Seven quantum particles joined as a network of 15 bonds: bounds from springs

Seven distinguishable particles of mass 1, except that number 5 has mass 10, move in the three-dimensional continuum at zero total momentum. They are bonded along 12, 14, 15, 17, 23, 27, 34, 35, 36, 37, 45, 47, 56, 57, 67, and H = Σpᵢ²/2mᵢ + Σ_bonds v(r), with ħ = 1. Bound the ground-state energy E for v = −1/r and v = r⁶.

Bounds are rounded outwards (lower ones down, upper ones up), and the constants in their formulas in the safe direction. Percentages come from the printed numbers.

If the kinetic energy is at least Σap², with each p conjugate to its bond, then E is at least the sum of the lowest levels e(a) of ap² + v. The naive split divides each particle's 1/2m equally among its bonds. Any springs kr²/2 on the bonds give a split that wastes nothing: if their ground state has ⟨r²⟩ = (3/2)D on a bond, then a = kD²/2 and p = Σₗ⟨rₗ·r⟩pₗ/⟨r²⟩ (optimized Hall–Post). In the tables D, a and e are rounded down in turn, and sums count each bond of a row. For k = 1 the normal modes' z = ω² solve 10z⁶ − 255z⁵ + 2590z⁴ − 13318z³ + 36232z² − 48750z + 24688 = 0, and are 1.23, 2.74, 3.55, 4.66, 6.34, 6.98, so Σω = ΣD ≈ 11.97.
bonds | naive a | D | a
12 | 1/8 + 1/6 = 7/24 | 0.9698 | 0.4702
14 | 1/8 + 1/8 = 1/4 | 0.9093 | 0.4134
15 | 1/8 + 1/100 = 27/200 | 0.6292 | 0.1979
17 | 1/8 + 1/12 = 5/24 | 0.8405 | 0.3532
23 | 1/6 + 1/10 = 4/15 | 0.9434 | 0.4450
27 | 1/6 + 1/12 = 1/4 | 0.9050 | 0.4095
34 | 1/10 + 1/8 = 9/40 | 0.8775 | 0.3850
35 | 1/10 + 1/100 = 11/100 | 0.5776 | 0.1668
36 | 1/10 + 1/6 = 4/15 | 0.9293 | 0.4317
37 | 1/10 + 1/12 = 11/60 | 0.7914 | 0.3131
45 | 1/8 + 1/100 = 27/200 | 0.6175 | 0.1906
47 | 1/8 + 1/12 = 5/24 | 0.8398 | 0.3526
56 | 1/100 + 1/6 = 53/300 | 0.6842 | 0.2340
57 | 1/100 + 1/12 = 7/75 | 0.5424 | 0.1470
67 | 1/6 + 1/12 = 1/4 | 0.9096 | 0.4136

For v = −1/r, scaling gives e(a) = −0.25/a. The best springs obey k ∝ 1/D^(3/2), solved by iteration (0.06 s) and rounded.
bond | naive e | e at k = 1 | tuned k | D | a | e
12 | −0.858 | −0.532 | 0.25 | 1.7478 | 0.3818 | −0.655
14 | −1.000 | −0.605 | 0.36 | 1.3586 | 0.3322 | −0.753
15 | −1.852 | −1.264 | 0.71 | 0.8690 | 0.2680 | −0.933
17 | −1.200 | −0.708 | 0.41 | 1.2485 | 0.3195 | −0.783
23 | −0.938 | −0.562 | 0.26 | 1.6810 | 0.3673 | −0.681
27 | −1.000 | −0.611 | 0.28 | 1.6094 | 0.3626 | −0.690
34 | −1.112 | −0.650 | 0.4 | 1.2705 | 0.3228 | −0.775
35 | −2.273 | −1.499 | 0.86 | 0.7625 | 0.2500 | −1.000
36 | −0.938 | −0.580 | 0.34 | 1.4191 | 0.3423 | −0.731
37 | −1.364 | −0.799 | 0.47 | 1.1440 | 0.3075 | −0.814
45 | −1.852 | −1.312 | 0.79 | 0.8085 | 0.2582 | −0.969
47 | −1.200 | −0.710 | 0.44 | 1.1969 | 0.3151 | −0.794
56 | −1.416 | −1.069 | 0.59 | 0.9775 | 0.2818 | −0.888
57 | −2.679 | −1.701 | 1 | 0.6900 | 0.2380 | −1.051
67 | −1.000 | −0.605 | 0.36 | 1.3665 | 0.3361 | −0.744
Summing over bonds gives E ≥ −20.682 (naive), −13.207 (k = 1) and −12.261 (tuned k). Parabolas α + 0.813 kr²/2 that touch v lie above it, so envelope theory gives Σα + (3/2)Σω ≤ −16.333 + 12.077 × √0.813, and E ≤ −5.443. A Gaussian with variances sD has ⟨H⟩ ≤ 3.0193/s − 11.206/√s, so E ≤ −10.397 at s = 0.29. Write it as exp(−ρ²/4s). Any function of this hyperradius ρ sees at most −0.67096∇² − 45.529/ρ in 18 dimensions, the operator that reproduces those terms, so E ≤ −10.690.
Thus −12.261 ≤ E ≤ −10.690. Relative to the best upper bound, the three splits fall short by 93%, 24% and 15%, and the envelope misses by 49%. Tuning the springs closes 38% of the gap left at k = 1.

For v = r⁶, scaling gives e(a) ≥ 4.33859 a^(3/4). The best springs obey k ∝ D², solved by iteration (0.06 s) and rounded.
bond | naive e | e at k = 1 | tuned k | D | a | e
12 | 1.721 | 2.463 | 1 | 1.0117 | 0.5117 | 2.624
14 | 1.533 | 2.236 | 0.95 | 0.9898 | 0.4653 | 2.444
15 | 0.966 | 1.287 | 0.55 | 0.7545 | 0.1565 | 1.079
17 | 1.337 | 1.987 | 0.85 | 0.9296 | 0.3672 | 2.046
23 | 1.609 | 2.363 | 0.96 | 0.9943 | 0.4745 | 2.480
27 | 1.533 | 2.220 | 0.9 | 0.9606 | 0.4152 | 2.244
34 | 1.417 | 2.120 | 0.91 | 0.9679 | 0.4262 | 2.288
35 | 0.828 | 1.132 | 0.48 | 0.7042 | 0.1190 | 0.879
36 | 1.609 | 2.310 | 0.98 | 1.0005 | 0.4904 | 2.542
37 | 1.215 | 1.815 | 0.77 | 0.8843 | 0.3010 | 1.763
45 | 0.966 | 1.251 | 0.54 | 0.7472 | 0.1507 | 1.049
47 | 1.337 | 1.985 | 0.85 | 0.9350 | 0.3715 | 2.064
56 | 1.182 | 1.459 | 0.63 | 0.7985 | 0.2008 | 1.301
57 | 0.732 | 1.029 | 0.44 | 0.6726 | 0.0995 | 0.768
67 | 1.533 | 2.237 | 0.96 | 0.9873 | 0.4678 | 2.454
Summing over bonds gives E ≥ 19.518 (naive), 27.894 (k = 1) and 28.025 (tuned k). Parabolas α + 3.72 kr²/2 that touch v lie below it, so envelope theory gives Σα + (3/2)Σω ≥ −10.420 + 16.202 × √3.72, and E ≥ 20.829. A Gaussian with variances sD has ⟨H⟩ ≤ 4.0508/s + 1162.2 s³, so E ≤ 29.255 at s = 0.185. Functions of its hyperradius see at most −0.90018∇² + 0.14675 ρ⁶ in 18 dimensions, so E ≤ 28.902.
Thus 28.025 ≤ E ≤ 28.902. Relative to the best upper bound, the three splits fall short by 32%, 3.5% and 3.0%, and the envelope misses by 28%. Tuning the springs closes 13% of the gap left at k = 1.